Five particles on a line with contact forces, of masses 3, 3, 3, 1 and 1

In the 1D continuum (ħ = 1), five particles with masses 3, 3, 3, 1 and 1 have
H = p₁²/6 + p₂²/6 + p₃²/6 + p₄²/2 + p₅²/2 − δ(x₁₂) − δ(x₁₃) − 4δ(x₁₄) − δ(x₁₅) − δ(x₂₃) − 4δ(x₂₄) − δ(x₂₅) − 4δ(x₃₄) − δ(x₃₅) − 6δ(x₄₅).
E is the bottom of the spectrum at zero total momentum, with no exchange symmetry imposed. Here xᵢⱼ = xᵢ − xⱼ.

Final and intermediate bounds are rounded outwards (lower ones down, upper ones up). Percentage gaps come from the printed bounds.

1. Pairs. If the momentum k is conjugate to a separation x, the lowest level of ak² − gδ(x) is −g²/(4a). A sum of such terms is at least the sum of their minima, and repulsions can be dropped. If each particle splits its kinetic energy equally among its pairs, they get a = 1/12, 1/12, 1/6, 1/6, 1/12, 1/6, 1/6, 1/6, 1/6, 1/4, and E ≥ −(3/(1/12) + 3·16/(1/6) + 3/(1/6) + 36/(1/4))/4 = −121.5.

2. Local energy. The kinks of ψ = exp(−(3/4)(2|x₁₂| + 2|x₁₃| + 4|x₁₄| + |x₁₅| + 2|x₂₃| + 4|x₂₄| + |x₂₅| + 4|x₃₄| + |x₃₅| + 4|x₄₅|)) cancel every δ. With the particles in a given order, ψ decays along each gap at a rate that sums the coefficients across it. Let Q = Σ (change of rate at a particle)²/(its mass). With rates in units of 3/4, Hψ/ψ = −(9/32)Q. Up to symmetry the orders are
12345: rates 9, 14, 15, 7; Q = 9²/3 + 5²/3 + 1²/3 + 8² + 7² = 446/3
12354: rates 9, 14, 15, 16; Q = 9²/3 + 5²/3 + 1²/3 + 1² + 16² = 878/3
12435: rates 9, 14, 14, 7; Q = 9²/3 + 5²/3 + 7²/3 + 7² = 302/3
12453: rates 9, 14, 14, 9; Q = 9²/3 + 5²/3 + 5² + 9²/3 = 262/3
12534: rates 9, 14, 17, 16; Q = 9²/3 + 5²/3 + 3² + 1²/3 + 16² = 902/3
12543: rates 9, 14, 17, 9; Q = 9²/3 + 5²/3 + 3² + 8² + 9²/3 = 406/3
14235: rates 9, 17, 14, 7; Q = 9²/3 + 8² + 3²/3 + 7²/3 + 7² = 478/3
14253: rates 9, 17, 14, 9; Q = 9²/3 + 8² + 3²/3 + 5² + 9²/3 = 146
15234: rates 9, 14, 17, 16; Q = 9²/3 + 5² + 3²/3 + 1²/3 + 16² = 934/3
41235: rates 16, 17, 14, 7; Q = 16² + 1²/3 + 3²/3 + 7²/3 + 7² = 974/3
By Barta's inequality the worst order, 41235, gives E ≥ −(9/32)·(974/3) = −1461/16 ≥ −91.32.

3. The same ψ as a trial state. An order's weight is its relative multiplicity (1 unless marked) over the product of its rates:
Σ weights = 1/13230 + 1/30240 + 1/12348 + 1/15876 + 1/34272 + 1/19278 + 1/14994 + 1/19278 + 1/34272 + 1/26656 ≤ 0.00051894,
Σ weights·Q = (446/3)/13230 + (878/3)/30240 + (302/3)/12348 + (262/3)/15876 + (902/3)/34272 + (406/3)/19278 + (478/3)/14994 + 146/19278 + (934/3)/34272 + (974/3)/26656 ≥ 0.089825,
so E ≤ −(9/32)·0.089825/0.00051894 ≤ −48.68.

Result: −91.32 ≤ E ≤ −48.68. Relative to the trial state's total binding, 48.68, the gaps are 150% (equal shares) and 87.6% (local energy). Orders equivalent to 41235 hold 7.2% of ψ², and those equivalent to 12435, with the largest weight, hold 15.6%.

The same argument bounds each pair of fragments. Their largest Q add up to one of these values, each shown for one split:
2345 and 1: 12² + 1²/3 + 5²/3 + 6² = 566/3
1235 and 4: 5²/3 + 1²/3 + 3²/3 + 3² = 62/3
1234 and 5: 8²/3 + 4²/3 + 12² = 512/3
345 and 12: 8² + 3²/3 + 5² + 2²/3 + 2²/3 = 284/3
235 and 14: 3²/3 + 1²/3 + 2² + 4²/3 + 4² = 86/3
234 and 15: 6²/3 + 2²/3 + 8² + 1²/3 + 1² = 236/3
123 and 45: 4²/3 + 4²/3 + 4² + 4² = 128/3
So the break-up threshold is at least −(9/32)·(566/3) ≥ −53.07, which is too low for −48.68 to prove binding.

Second case. Five particles with masses 3, 3, 3, 1 and 1 have
H = p₁²/6 + p₂²/6 + p₃²/6 + p₄²/2 + p₅²/2 − δ(x₁₂) − δ(x₁₃) − 3δ(x₁₄) − δ(x₁₅) − δ(x₂₃) − 3δ(x₂₄) − δ(x₂₅) − 3δ(x₃₄) − δ(x₃₅) − 4δ(x₄₅).

1. Pairs. If each particle splits its kinetic energy equally among its pairs, they get a = 1/12, 1/12, 1/6, 1/6, 1/12, 1/6, 1/6, 1/6, 1/6, 1/4, and E ≥ −(3/(1/12) + 3·9/(1/6) + 3/(1/6) + 16/(1/4))/4 = −70.

2. Local energy. The kinks of ψ = exp(−(1/4)(6|x₁₂| + 6|x₁₃| + 9|x₁₄| + 3|x₁₅| + 6|x₂₃| + 9|x₂₄| + 3|x₂₅| + 9|x₃₄| + 3|x₃₅| + 8|x₄₅|)) cancel every δ. With rates in units of 1/4, Hψ/ψ = −(1/32)Q. Up to symmetry the orders are
12345: rates 24, 36, 36, 17; Q = 24²/3 + 12²/3 + 19² + 17² = 890
12354: rates 24, 36, 36, 35; Q = 24²/3 + 12²/3 + 1² + 35² = 1466
12435: rates 24, 36, 35, 17; Q = 24²/3 + 12²/3 + 1² + 18²/3 + 17² = 638
12453: rates 24, 36, 35, 24; Q = 24²/3 + 12²/3 + 1² + 11² + 24²/3 = 554
12534: rates 24, 36, 41, 35; Q = 24²/3 + 12²/3 + 5² + 6²/3 + 35² = 1502
12543: rates 24, 36, 41, 24; Q = 24²/3 + 12²/3 + 5² + 17² + 24²/3 = 746
14235: rates 24, 41, 35, 17; Q = 24²/3 + 17² + 6²/3 + 18²/3 + 17² = 890
14253: rates 24, 41, 35, 24; Q = 24²/3 + 17² + 6²/3 + 11² + 24²/3 = 806
15234: rates 24, 35, 41, 35; Q = 24²/3 + 11² + 6²/3 + 6²/3 + 35² = 1562
41235: rates 35, 41, 35, 17; Q = 35² + 6²/3 + 6²/3 + 18²/3 + 17² = 1646
By Barta's inequality the worst order, 41235, gives E ≥ −(1/32)·1646 = −823/16 ≥ −51.44.

3. The same ψ as a trial state.
Σ weights = 1/528768 + 1/1088640 + 1/514080 + 1/725760 + 1/1239840 + 1/850176 + 1/585480 + 1/826560 + 1/1205400 + 1/853825 ≤ 0.000013035,
Σ weights·Q = 890/528768 + 1466/1088640 + 638/514080 + 554/725760 + 1502/1239840 + 746/850176 + 890/585480 + 806/826560 + 1562/1205400 + 1646/853825 ≥ 0.012841,
so E ≤ −(1/32)·0.012841/0.000013035 ≤ −30.78.

Result: −51.44 ≤ E ≤ −30.78. Relative to the trial state's total binding, 30.78, the gaps are 127% (equal shares) and 67.1% (local energy). Orders equivalent to 41235 hold 9.0% of ψ², and those equivalent to 12435, with the largest weight, hold 14.9%.

The same argument bounds each pair of fragments. Their largest Q add up to one of these values, each shown for one split:
2345 and 1: 26² + 12²/3 + 14² = 920
1235 and 4: 15²/3 + 3²/3 + 9²/3 + 9² = 186
1234 and 5: 21²/3 + 9²/3 + 3²/3 + 27² = 906
345 and 12: 17² + 6²/3 + 11² + 6²/3 + 6²/3 = 446
235 and 14: 9²/3 + 3²/3 + 6² + 9²/3 + 9² = 174
234 and 15: 15²/3 + 3²/3 + 18² + 3²/3 + 3² = 414
123 and 45: 12²/3 + 12²/3 + 8² + 8² = 224
So the break-up threshold is at least −(1/32)·920 = −28.75, and the cluster is bound by at least 2.03.

Third case. Five particles with masses 3, 3, 3, 1 and 1 have
H = p₁²/6 + p₂²/6 + p₃²/6 + p₄²/2 + p₅²/2 + δ(x₁₂) + δ(x₁₃) − 4δ(x₁₄) − 3δ(x₁₅) + δ(x₂₃) − 4δ(x₂₄) − 3δ(x₂₅) − 4δ(x₃₄) − 3δ(x₃₅) − 6δ(x₄₅).

1. Pairs. If each particle splits its kinetic energy equally among its attractive pairs, they get a = 5/24, 5/24, 5/24, 5/24, 5/24, 5/24, 1/4, and E ≥ −(3·16/(5/24) + 3·9/(5/24) + 36/(1/4))/4 = −126.

2. Local energy. The kinks of ψ = exp(−(3/4)(−2|x₁₂| − 2|x₁₃| + 4|x₁₄| + 3|x₁₅| − 2|x₂₃| + 4|x₂₄| + 3|x₂₅| + 4|x₃₄| + 3|x₃₅| + 4|x₄₅|)) cancel every δ. With rates in units of 3/4, Hψ/ψ = −(9/32)Q. Up to symmetry the orders are
12345: rates 3, 10, 21, 13; Q = 3²/3 + 7²/3 + 11²/3 + 8² + 13² = 878/3
12354: rates 3, 10, 21, 16; Q = 3²/3 + 7²/3 + 11²/3 + 5² + 16² = 1022/3
12435: rates 3, 10, 10, 13; Q = 3²/3 + 7²/3 + 3²/3 + 13² = 574/3
12453: rates 3, 10, 10, 3; Q = 3²/3 + 7²/3 + 7² + 3²/3 = 214/3
12534: rates 3, 10, 11, 16; Q = 3²/3 + 7²/3 + 1² + 5²/3 + 16² = 854/3
12543: rates 3, 10, 11, 3; Q = 3²/3 + 7²/3 + 1² + 8² + 3²/3 = 262/3
14235: rates 3, 11, 10, 13; Q = 3²/3 + 8² + 1²/3 + 3²/3 + 13² = 718/3
14253: rates 3, 11, 10, 3; Q = 3²/3 + 8² + 1²/3 + 7² + 3²/3 = 358/3
15234: rates 3, 10, 11, 16; Q = 3²/3 + 7² + 1²/3 + 5²/3 + 16² = 950/3
41235: rates 16, 11, 10, 13; Q = 16² + 5²/3 + 1²/3 + 3²/3 + 13² = 1310/3
By Barta's inequality the worst order, 41235, gives E ≥ −(9/32)·(1310/3) = −1965/16 ≥ −122.82.

3. The same ψ as a trial state.
Σ weights = 1/8190 + 1/10080 + 1/3900 + 1/900 + 1/5280 + 1/990 + 1/4290 + 1/990 + 1/5280 + 1/22880 ≤ 0.0042647,
Σ weights·Q = (878/3)/8190 + (1022/3)/10080 + (574/3)/3900 + (214/3)/900 + (854/3)/5280 + (262/3)/990 + (718/3)/4290 + (358/3)/990 + (950/3)/5280 + (1310/3)/22880 ≥ 0.59536,
so E ≤ −(9/32)·0.59536/0.0042647 ≤ −39.26.

Result: −122.82 ≤ E ≤ −39.26. Relative to the trial state's total binding, 39.26, the gaps are 221% (equal shares) and 213% (local energy). Orders equivalent to 41235 hold 1.0% of ψ², and those equivalent to 12453, with the largest weight, hold 26.1%.

The same argument bounds each pair of fragments. Their largest Q (0 for one without attraction) add up to one of these values, each shown for one split:
2345 and 1: 12² + 3²/3 + 1²/3 + 10² = 742/3
1235 and 4: 1²/3 + 3²/3 + 7²/3 + 9² = 302/3
1234 and 5: 4²/3 + 8²/3 + 12² = 512/3
345 and 12: 8² + 1²/3 + 7² = 340/3
235 and 14: 1²/3 + 5²/3 + 6² + 4²/3 + 4² = 66
234 and 15: 2²/3 + 6²/3 + 8² + 3²/3 + 3² = 268/3
123 and 45: 4² + 4² = 32
So the break-up threshold is at least −(9/32)·(742/3) ≥ −69.57, which is too low for −39.26 to prove binding.